Consistent marginals for the spin-½ XX chain with a field along x

Each site n ∈ ℤ has a spin Sₙ of length ½ (ħ = 1), and

H = Σₙ [−(SˣₙSˣₙ₊₁ + SʸₙSʸₙ₊₁) − 0.25 Sˣₙ].

Bound the ground-state energy per site, e, by requiring a cluster's density matrix to look translation invariant.

Gaps and percentages come from the printed, rounded numbers, unless stated otherwise.

On S₁…S₄, sharing each term equally among its copies gives

K = −(1/3) (Sˣ₁Sˣ₂ + Sʸ₁Sʸ₂ + Sˣ₂Sˣ₃ + Sʸ₂Sʸ₃ + Sˣ₃Sˣ₄ + Sʸ₃Sʸ₄) − (1/16) (Sˣ₁ + Sˣ₂ + Sˣ₃ + Sˣ₄),

whose translates add up to H. The lowest of the 16 levels of K is −0.4381. So e ≥ −0.4381 (bounds are verified and rounded outwards). Averaged over translations, the true state has the same reduced density matrix (marginal) on S₁S₂S₃ and S₂S₃S₄, and minimizing ⟨K⟩ under that condition raises the bound to −0.4232. To see what matters, each row below requires one more operator to have the same mean on all its copies in the cluster. Each was picked for its gain and simplicity, from up to 13 tried at that step.

operator | copies' means in the previous optimal density matrix | e ≥ | part of the full gain so far
SˣₙSˣₙ₊₁ | 0.233, 0.180, 0.233 | −0.4298 | 56%
SˣₙSˣₙ₊₁ + SʸₙSʸₙ₊₁ | 0.316, 0.342, 0.316 | −0.4232 | 100%

The multipliers of these conditions add terms that cancel between translates. Rounded, they give the certificate

K′ = −0.5 (Sˣ₁Sˣ₂ + Sʸ₁Sʸ₂) − 0.5 (Sˣ₃Sˣ₄ + Sʸ₃Sʸ₄) − 0.06 Sˣ₁ − 0.065 Sˣ₂ − 0.065 Sˣ₃ − 0.06 Sˣ₄ + 0.58 Sˣ₁Sˣ₂ − 1.16 Sˣ₂Sˣ₃ + 0.58 Sˣ₃Sˣ₄.

The lowest of the 16 levels of K′ is −0.4232. So e ≥ −0.4232.

On S₁…S₅, equal shares give −0.4315, and equal marginals on S₁…S₄ and S₂…S₅ give −0.4189.

operator | copies' means in the previous optimal density matrix | e ≥ | part of the full gain so far | lost if only this row is dropped (from unrounded values)
SˣₙSˣₙ₊₁ | 0.231, 0.201, 0.201, 0.231 | −0.42171 | 78% | 0.7%
Sˣₙ | 0.438, 0.406, 0.403, 0.406, 0.438 | −0.4199 | 92% | 21%
SˣₙSˣₙ₊₁ + SʸₙSʸₙ₊₁ | 0.316, 0.310, 0.310, 0.316 | −0.4190 | 99% | 7%

Rounded, the multipliers of these conditions give

K″ = −0.1 (Sˣ₁Sˣ₂ + Sʸ₁Sʸ₂) − 0.4 (Sˣ₂Sˣ₃ + Sʸ₂Sʸ₃) − 0.4 (Sˣ₃Sˣ₄ + Sʸ₃Sʸ₄) − 0.1 (Sˣ₄Sˣ₅ + Sʸ₄Sʸ₅) + 0.08 Sˣ₁ − 0.1 Sˣ₂ − 0.21 Sˣ₃ − 0.1 Sˣ₄ + 0.08 Sˣ₅ − 0.08 Sˣ₁Sˣ₂ + 0.08 Sˣ₂Sˣ₃ + 0.08 Sˣ₃Sˣ₄ − 0.08 Sˣ₄Sˣ₅.

The lowest of the 32 levels of K″ is −0.4194. So e ≥ −0.4194. The last row's −0.4190 uses the multipliers before rounding, and the full −0.4189 uses all the conditions, in separate certificates.

Matrix-product states of bond dimension χ give e ≤ −0.41674 (χ = 2) and −0.41715 (χ = 4 to 32). The best product state found has −0.37500, so the correlation energy is about 0.04215. The table's three lower bounds impose no condition, equal means for the terms of H, and equal marginals. The gap from the third to −0.41715 is given relative to the correlation energy.

cluster | states | no condition | terms of H | marginals | gap | time
S₁S₂ | 4 | −0.530 | −0.530 | −0.530 | 268% | 0.01 s
S₁S₂S₃ | 8 | −0.446 | −0.429 | −0.429 | 28% | 0.01 s
S₁…S₄ | 16 | −0.4381 | −0.4232 | −0.4232 | 14% | 0.02 s
S₁…S₅ | 32 | −0.4315 | −0.4191 | −0.4189 | 4.2% | 0.02 s
S₁…S₆ | 64 | −0.429 | −0.41803 | −0.41796 | 1.9% | 0.1 s
S₁…S₇ | 128 | −0.4265 | −0.41757 | −0.41748 | 0.78% | 2 s

Hence −0.41748 ≤ e ≤ −0.41715. The lower bound comes from the marginals on S₁…S₇, by a separate certificate that is not printed. On S₁…S₇, operators outside H close 21% of the gap left at −0.41757.

uncertified mean | optimum on 4 spins | on 7 | trial state
SˣₙSˣₙ₊₁ + SʸₙSʸₙ₊₁ | 0.320 | 0.308 | 0.307
Sˣₙ | 0.411 | 0.439 | 0.442
SˣₙSˣₙ₊₁ | 0.214 | 0.220 | 0.221

The optimum has entropy under 0.01 bits on S₁…S₄ but 0.43 on S₁S₂S₃, a drop that no translation-invariant state can have. On S₁…S₇ the drop is 0.33 bits.

With coefficient g on O = Sˣₙ, equal marginals within S₁…S₆ and freshly optimized trial states with χ ≤ 16 give:

g | e ≥ | e ≤ | product state | gap | ⟨O⟩ at the optimum | in the trial state
−0.125 | −0.3661 | −0.3636 | −0.3125 | 4.9% | 0.385 | 0.410
−0.25 | −0.41796 | −0.41715 | −0.37500 | 1.9% | 0.436 | 0.442
−0.375 | −0.47385 | −0.47348 | −0.43750 | 1.0% | 0.456 | 0.458
−0.5 | −0.53162 | −0.53142 | −0.50000 | 0.64% | 0.467 | 0.468
−0.75 | −0.650159 | −0.650093 | −0.625000 | 0.26% | 0.480 | 0.480